Moment hierarchy for a compass-type model on a partly bond-decorated hexagonal close-packed lattice, K = (0.6, 1)

Spins 1/2 with Pauli matrices σ = (X, Y, Z) sit on the infinite hexagonal close-packed lattice with an extra site on each bond of one kind. Its 3D cell has eight sites (A1, A2, B1 to B6), and A1(1,0,0) is A1 shifted by (1,0,0) cells. Each cell's 18 bonds form two symmetry classes:
class 1, K₁ = 0.6: x-bonds A1–A1(1,0,0), A1–A1(0,1,0), A1–A1(1,1,0), A2–A2(1,0,0), A2–A2(0,1,0), A2–A2(1,1,0) (original bonds, making sheets)
class 2, K₂ = 1: y-bonds A1–B1, A1–B2, A1–B3, A1–B4, A1–B5(0,1,0), A1–B6(−1,0,0); z-bonds A2–B1(0,−1,−1), A2–B2, A2–B3(0,0,−1), A2–B4(1,0,−1), A2–B5, A2–B6 (making a connected net)
H = Σ K σᵞᵢσᵞⱼ counts each bond once. Here γ is the bond's own axis. Bound the ground-state energy per site, e.

Bounds and proved ranges are rounded outwards (lower ends down, upper ends up). Gaps and percentages come from the printed numbers.

Let k₁, k₂ be the means of ⟨σᵞσᵞ⟩ over each class. Then e = 0.45 k₁ + 1.5 k₂. A symmetry that permutes the bonds' axes permutes X, Y and Z with them, by a rotation that includes time reversal if the permutation is odd. Squares give a first bound. Products are symmetrized, so that anticommuting strings cancel, and a string outside H is bounded by ±1.
Call A1 site 0 and A1(1,0,0), A1(−1,0,0), A1(0,1,0), A1(0,−1,0), A1(1,1,0), A1(−1,−1,0), B1, B2, B3, B4, B5(0,1,0), B6(−1,0,0) sites 1 to 12, with T₁ = X₀X₁+X₀X₂+X₀X₃+X₀X₄+X₀X₅+X₀X₆ and T₂ = Y₀Y₇+Y₀Y₈+Y₀Y₉+Y₀Y₁₀+Y₀Y₁₁+Y₀Y₁₂. For V = 6 + T₁ + 0.7 T₂,
  0 ≤ V² = 36 + 12T₁ + 8.4 T₂ + T₁² + 1.4 T₁T₂ + 0.49 T₂².
On average T₁ = 6k₁, T₂ = 6k₂, T₁² ≤ 24 + 12k₁, T₁T₂ = 0 and T₂² ≤ 36, so 84k₁ + 50.4 k₂ ≥ −77.64.
Call B1 site 0 and A1, A2(0,1,1) sites 1 to 2, with T₁ = Y₀Y₁+Z₀Z₂. For V = 1.4 + T₁,
  0 ≤ V² = 1.96 + 2.8 T₁ + T₁².
On average T₁ = 2k₂ and T₁² = 2, so 5.6 k₂ ≥ −3.96.
Multiplying by 0.005357 and 0.2196 and adding gives e ≥ −1.28554 + R, with the remainder R = 0.00002 k₁ + 0.00025 k₂ (rounded away from zero). Since k₁ ≥ −1 and k₂ ≥ −1, R ≥ −0.00027. So e ≥ −1.2859.

Any state bounds e from above. These repeat a unit along the given cell vectors, perhaps with commuting or disjoint gates on top, so that interval arithmetic can evaluate them on the infinite lattice.
optimized unit | repeated by | e ≤
eight unentangled spins | (1,0,0) (0,1,0) (0,0,1) | −1.0606
eight spins with 18 commuting gates exp(−iθSᶻSᶻ), one a bond, in local axes | (1,0,0) (0,1,0) (0,0,1) | −1.0744
one 16-site cluster | (1,2,0) (1,0,0) (0,0,1) | −1.0634
one 16-site cluster joined by three 4-site gates | (1,2,0) (1,1,−1) (1,0,0) | −1.0647

The matrix ⟨P†Q⟩ over any list of operators is positive semidefinite in every state. A ground state averaged over symmetries keeps its energy, so entries can be equated under translations and 24 point operations, and many vanish or coincide by spin symmetries and time reversal. Optimizing over the remaining entries, or moments, is a semidefinite program, whose dual certificate is verified in interval arithmetic. Lists are centred on A1 and B1, with 1 included, and reach is the sum of an operator's sites' distances from the centre, in bonds. For example, with A1, A1(1,0,0), B1, A1(−1,0,0) as sites 0 to 3, the matrix's real part includes
P \ Q | X₀ | X₁ | X₃ | iZ₀Y₂
X₀ | 1 | k₁ | k₁ | k₂
X₁ | k₁ | 1 | ⟨X₁X₃⟩ | 0
X₃ | k₁ | ⟨X₁X₃⟩ | 1 | 0
iZ₀Y₂ | k₂ | 0 | 0 | 1

rung | operators added (how many at each centre) | moments | e ≥ | relative gap to −1.0744 | uncertified k₁, k₂ | seconds
1 | X, Y, Z to reach 1 (39+9); H's own bond strings to reach 1 (12+2) | 7 | −1.2364 | 15% | −0.39, −0.71 | <0.1
2 | X, Y, Z to reach 3 (579+339); H's own bond strings to reach 4 (108+40) | 247 | −1.2107 | 13% | −0.33, −0.71 | 0.3
3 | other Pauli strings on bonds to reach 6 (2736+1632) | 360 | −1.1296 | 5.1% | −0.16, −0.70 | 0.6
4 | products of spins two steps apart to reach 3 (2214+279) | 1022 | −1.1273 | 4.9% | −0.15, −0.71 | 1
5 | three-spin products to reach 2 (1782+27) | 1108 | −1.1078 | 3.1% | −0.14, −0.70 | 3
6 | products of spins two steps apart to reach 4 (6588+2205); three-spin products to reach 4 (6318+621) | 4115 | −1.1005 | 2.4% | −0.12, −0.70 | 39
Three-spin products live on connected triples.

Starting from rung 5's −1.1078, each group of operators is either dropped or extended by one shell, and the extensions' gains were used to choose rung 6:
operators | e ≥ if dropped | next reach (how many) | moments | e ≥ if extended
X, Y, Z | −1.1201 | not run | – | –
H's own bond strings | −1.1079 | 5 (276+150) | 2070 | −1.1073
other Pauli strings on bonds | −1.1236 | not run | – | –
products of spins two steps apart | −1.1085 | 4 (6588+2205) | 2655 | −1.1068
three-spin products | −1.1273 | 3 (3564+621) | 1210 | −1.1022
Dropping three-spin products costs most, 0.0195 or 58% of that rung's gap. Of the extensions that were run, that of three-spin products gains most, 0.0056 or 17% of that rung's gap.

Rung 6 raises the −1.2859 worked out above to −1.1005, with a separate certificate that isn't printed. So −1.1005 ≤ e ≤ −1.0744, which is 0.0138 to 0.0399 below the unentangled state's −1.0606. Minimizing and maximizing a mean under rung 5 and e ≤ −1.0744 bounds it too.
symmetry-averaged mean | rung 6, uncertified | best trial state | proved range
k₁ | −0.121 | −0.057 | −0.219 to −0.030
k₂ | −0.697 | −0.699 | −0.708 to −0.650

At other values of K₁, rung 5 and a state with commuting gates, its repeating unit and angles chosen afresh for each row, give these bounds, beside the rung's uncertified means:
K₁ | e ≥ | e ≤ | relative gap | k₁ | k₂
0 | −1.0607 | −1.0606 | 0.0094% | 0.00 | −0.71
0.2 | −1.0720 | −1.0623 | 0.91% | −0.09 | −0.71
0.4 | −1.0883 | −1.0670 | 2.0% | −0.12 | −0.70
0.8 | −1.1302 | −1.0840 | 4.3% | −0.16 | −0.69
1 | −1.1550 | −1.0956 | 5.4% | −0.17 | −0.68
1.4 | −1.2099 | −1.1235 | 7.7% | −0.19 | −0.67